Bose–Hubbard model on the two-leg ladder at fixed chemical potential: moment bootstrap

Each site of the infinite two-leg ladder holds any number of bosons, n = b†b. A site has 2 leg bonds and 1 rung bond.
H = −Σ_leg (b_i†b_j + h.c.) − 3 Σ_rung (b_i†b_j + h.c.) + 8 Σ n_i(n_i − 1).
Bound e, the lowest energy per site over all particle numbers.

Bounds and proved ranges are rounded outwards (lower ends down, upper ends up). Gaps come from the rounded bounds.

For a first lower bound, dropping (b_i − b_j)†(b_i − b_j) ≥ 0 from every bond leaves 8n(n − 1) − 5n on each site. For n = 0, 1, 2, … this convex function starts 0, −5, 6, 33, so e ≥ −5.

Trial states give the upper bounds −1.736 from a mean-field product with ⟨n⟩ = 0.64 and |⟨b⟩| = 0.68; −1.962 from a product of clusters of 4 sites; −1.982, −2.022, −2.029 and −2.030 from matrix-product states of bond dimension 2, 4, 8 and 12.

The bootstrap works with the moments of a large periodic lattice's ground state, which stays a ground state when averaged over the space group, complex conjugation and the global phase. Let 1 be a neighbour of site 0 across a leg bond and 2 be a neighbour across a rung bond, and average over the choices. Then
e = 8⟨b†²b²⟩ − 2⟨b₀†b₁⟩ − 3⟨b₀†b₂⟩.
Minimizing this under constraints that the ground state obeys gives a lower bound. For any operators O, the matrix ⟨O†O′⟩ is positive (positivity), and ⟨[H, O]⟩ = 0 (stationarity). As no O can lower the energy, the matrix G(O, O′) = ½⟨O†[H, O′] + O′†[H, O]⟩ is positive too (stability). For example,
G(b, b) = −16⟨b†²b²⟩ + 2⟨b₀†b₁⟩ + 3⟨b₀†b₂⟩
G(b†, b†) = 32⟨n⟩ + 16⟨b†²b²⟩ − 2⟨b₀†b₁⟩ − 3⟨b₀†b₂⟩
G(n, n) = 2⟨b₀†b₁⟩ + 3⟨b₀†b₂⟩
G(b², b²) = −16⟨b†²b²⟩ − 32⟨b†³b³⟩ + 4⟨b₀†²b₀b₁⟩ + 6⟨b₀†²b₀b₂⟩
G(b†b², b†b²) = −16⟨b†²b²⟩ − 48⟨b†³b³⟩ − 16⟨b†⁴b⁴⟩ + 4⟨b₀†²b₀b₁⟩ + 6⟨b₀†²b₀b₂⟩ + 2⟨b₀†³b₀²b₁⟩ + 3⟨b₀†³b₀²b₂⟩
G(b†², b†²) = 32 + 256⟨n⟩ + 208⟨b†²b²⟩ + 32⟨b†³b³⟩ − 8⟨b₀†b₁⟩ − 12⟨b₀†b₂⟩ − 4⟨b₀†²b₀b₁⟩ − 6⟨b₀†²b₀b₂⟩
G(b, b†b²) = −16⟨b†²b²⟩ − 16⟨b†³b³⟩ + 2⟨b₀†²b₀b₁⟩ + 3⟨b₀†²b₀b₂⟩

The first rung is positivity for the operators 1, b₀², b₀³, and b, b† and n on site 0 and its 3 neighbours. Later rungs add stationarity and stability, which grow with the moments in use, and these groups of operators with their adjoints (not counting any that the first rung has):
hops (6 operators): b_i†b_j, n_j on bonds at site 0
far (48 operators): b within seven steps
two-step (14 operators): b_i†b_k for two-step paths that contain site 0
cubics (32 operators): b_i, n_i b_i, n_i b_j, b_i†b_j² on the hops' bonds
pairs (13 operators): b_i², b_i b_j there
quartics (19 operators): b_i†²b_i², b_i†²b_i b_j, n_i n_j there
integers: ⟨O†(n₀ − m)(n₀ − m − 1)O′⟩ is positive, for m = 0…3 and O of degree 2 or less
Each dual certificate is checked in interval arithmetic. Its residual is controlled by a priori bounds ⟨b†ᵏbᵏ⟩ ≤ 1.4, 0.42, 0.27, 0.17, … for k = 1, 2, …, which follow from G(bᵏ, bᵏ) ≥ 0.

Each row keeps the earlier constraints. Where there was a choice, the first column shows the gap that each candidate would leave, and the best was taken. Gaps to −2.030 are relative to the size of the best trial state's hopping energy, which is 2.58.
gap if added | added | moments | largest matrix | e ≥ | gap | seconds (other candidates excluded)
– | first rung | 11 | 5 | −5.001 | 115% | 0.02
– | stationarity and stability | 17 | 5 | −5.001 | 115% | 0.02
hops 34%, far 115%, two-step 77%, cubics 14%, pairs 115%, quartics 115%, integers 115%* | cubics | 75 | 20 | −2.389 | 14% | 0.06
hops 13%, far 10%, two-step 13%, pairs 11%, quartics 13%, integers 11% | far | 195 | 44 | −2.288 | 10% | 0.2
hops 10%, two-step 9.8%, pairs 8.5%, quartics 9.0%, integers 6.8% | integers | 244 | 44 | −2.205 | 6.8% | 0.3
hops 6.7%, two-step 6.6%, pairs 6.5%, quartics 6.4% | quartics | 283 | 44 | −2.196 | 6.4% | 0.3
hops 5.6%, two-step 5.8%, pairs 6.1% | hops | 863 | 44 | −2.174 | 5.6% | 2
two-step 4.1%, pairs 5.5% | two-step | 895 | 44 | −2.137 | 4.1% | 3
– | pairs | 895 | 44 | −2.136 | 4.1% | 3
The last rung has 133 stationarity equations. Its gap is 16% without stability, 5.9% without quartics, 5.6% without hops, 5.6% without cubics, 5.5% without two-step, 5.5% without far, 4.3% without integers, 4.2% without stationarity and still 4.1% without pairs. An asterisk means that the solver stalled short of the optimum, and the entry is the best that was certified with those constraints or some of them.

Some optimal moments of the first and last rungs follow. They are uncertified, and quantities at an optimum use their unrounded values. Extremizing a moment on the last rung, with the energy held below the best trial state's, proves a range for it. A dash marks a first-rung moment that isn't in e.
moment | first rung | last rung | proved range
⟨n⟩ | 1.00 | 0.70 | 0.57 to 0.82
⟨b†²b²⟩ | 0.000 | 0.070 | 0.034 to 0.106
⟨b₀†b₁⟩ | 1.00 | 0.48 | 0.35 to 0.55
⟨b₀†b₂⟩ | 1.00 | 0.58 | 0.50 to 0.63
⟨n₀n₁⟩ | – | 0.43 | 0.26 to 0.64
⟨b†³b³⟩ | – | 0.0014 | 0.000008 to 0.0034
At the last optimum, G(b, b†b²)² ≤ G(b, b) G(b†b², b†b²) reads 0.384² ≤ 1.58 × 0.346. The density is strictly between 0 and 1, which excludes a Mott insulator of integer filling. Maximizing e under the same constraints, with no trial state, gives e ≤ −0.918. In all, −2.136 ≤ e ≤ −2.030. Fitted to the last rung's moments, the operator A ≈ b₀ + 1.97n₀b₀ − 0.22 Σ_leg b_j − 0.89 Σ_rung b_j + 0.011n₀ Σ_leg b_j − 0.038n₀ Σ_rung b_j − 0.028 Σ_leg n_j b_j − 0.64 Σ_rung n_j b_j has ⟨A†A⟩ = 0.0017 before rounding, against 0.70 for its first term alone, so its square is a nearly tight constraint.

With stationarity, stability, cubics, far and integers added, at other chemical potentials:
coefficient of Σ n | e ≥ | trial state's e | ⟨n⟩
4 | −0.213 | −0.139 | 0.14 to 0.39
−4 | −5.71 | −5.42 | 0.84 to 1.12
−8 | −10.17 | −9.53 | 0.99 to 1.38